The quadrupole polarizability of a Coulomb well with a repulsive 1/r² core, in three dimensions

One particle moves in the 3D continuum with H = −½∇² + V and V = 1/r² − 2/r. The positive function ψ = r exp(−r) solves Hψ = Eψ with E = −1/2, and so is the ground state. For W = r² P₂(cos θ), bound α = 2⟨Wψ|(H − E)⁻¹|Wψ⟩/⟨ψ|ψ⟩ from both sides, using only averages in ψ. Bounds are rounded outwards. Widths are taken from the printed bounds; other table entries, intermediate steps and diagnostics use unrounded values.

As an exception, percentages come from the printed numbers.

The density ψ² has ⟨r²⟩ = 15/2, ⟨r³⟩ = 105/4, ⟨r⁴⟩ = 105, ⟨r⁵⟩ = 945/2 and ⟨r⁶⟩ = 4725/2. With u = rψ′/ψ, ⟨u²r²⟩ = 60, ⟨u²r³⟩ = 1155/4 and ⟨u²r⁴⟩ = 3045/2, and by parts ⟨2urᵏ⟩ = −(k + 3)⟨rᵏ⟩. The angular factor Y = P₂(cos θ) has mean square 1/5, and −r²∇²Y = 6Y.

For a trial response Fψ, the energy above E is ½⟨|∇F|²⟩, so Hylleraas's principle reads α ≥ ⟨4FW − |∇F|²⟩. With F = f(r)Y this is (1/5)⟨4fr² − f′² − 6f²/r²⟩. The best multiple of r² gives Kirkwood's α ≥ (1/5)×210²/75 = 588/5 = 117.6. Adding r³ gives the matrix [75, 315; 315, 1575] and source v = (210, 945), so f = 7r²/4 + r³/4 and α ≥ (1/5)×(2415/4) = 483/4 = 120.75.

From above, take any flow J that carries the induced charge, −∇·(ψ²J) = 2ψ²W. Then ⟨4FW − |∇F|²⟩ = ⟨|J|² − |J − ∇F|²⟩, so α ≤ ⟨|J|²⟩ (Thomson's principle), with no need for a gap. For J = aY r̂ + br∇Y, any a(r) fixes 6b = 2r³ + ra′ + (2 + 2u)a, and α ≤ (1/5)⟨a² + 6b²⟩. A purely angular flow gives α ≤ (2/15)⟨r⁶⟩ = 315. For a = cr, the bound is (1/30)[9450 − 2×840c + Bc²], with B = 4×60 − 15×(15/2) = 255/2. At c = 112/17 it is α ≤ 2219/17 ≈ 130.6. Two terms have B = [255/2, 525; 525, 2520] and the source 4v, so a = 84r/29 + 26r²/29 and α ≤ 3507/29 ≈ 120.94.

With n terms on each side (powers 2, 3, 1, 4, … in f, and one lower in a):
n | ms | α ≥ | α ≤ | width/α
1 | 0.5 | 117 | 131 | 12%
2 | 1 | 120.75 | 120.94 | 0.16%
3 | 3 | 120.8832 | 120.8847 | 0.0012%
4 | 5 | 120.88399 | 120.88446 | 0.00039%
6 | 7 | 120.884296 | 120.884384 | 7.3×10⁻⁵%
8 | 14 | 120.884346 | 120.884371 | 2.1×10⁻⁵%
12 | 38 | 120.8843629 | 120.8843664 | 2.9×10⁻⁶%

Before rounding, the width is exactly ⟨|J − ∇F|²⟩. The flow accounts for 72% of it at n = 1 and 29% at n = 2. Kirkwood's value, 588/5, is 2.7% too low. Read backwards with the last row, Unsöld's α ≤ 2⟨W²⟩/Δ limits the gap Δ from E to this channel's spectrum to at most 0.3475. The continuum is 1/2 above E, so the channel holds a bound state.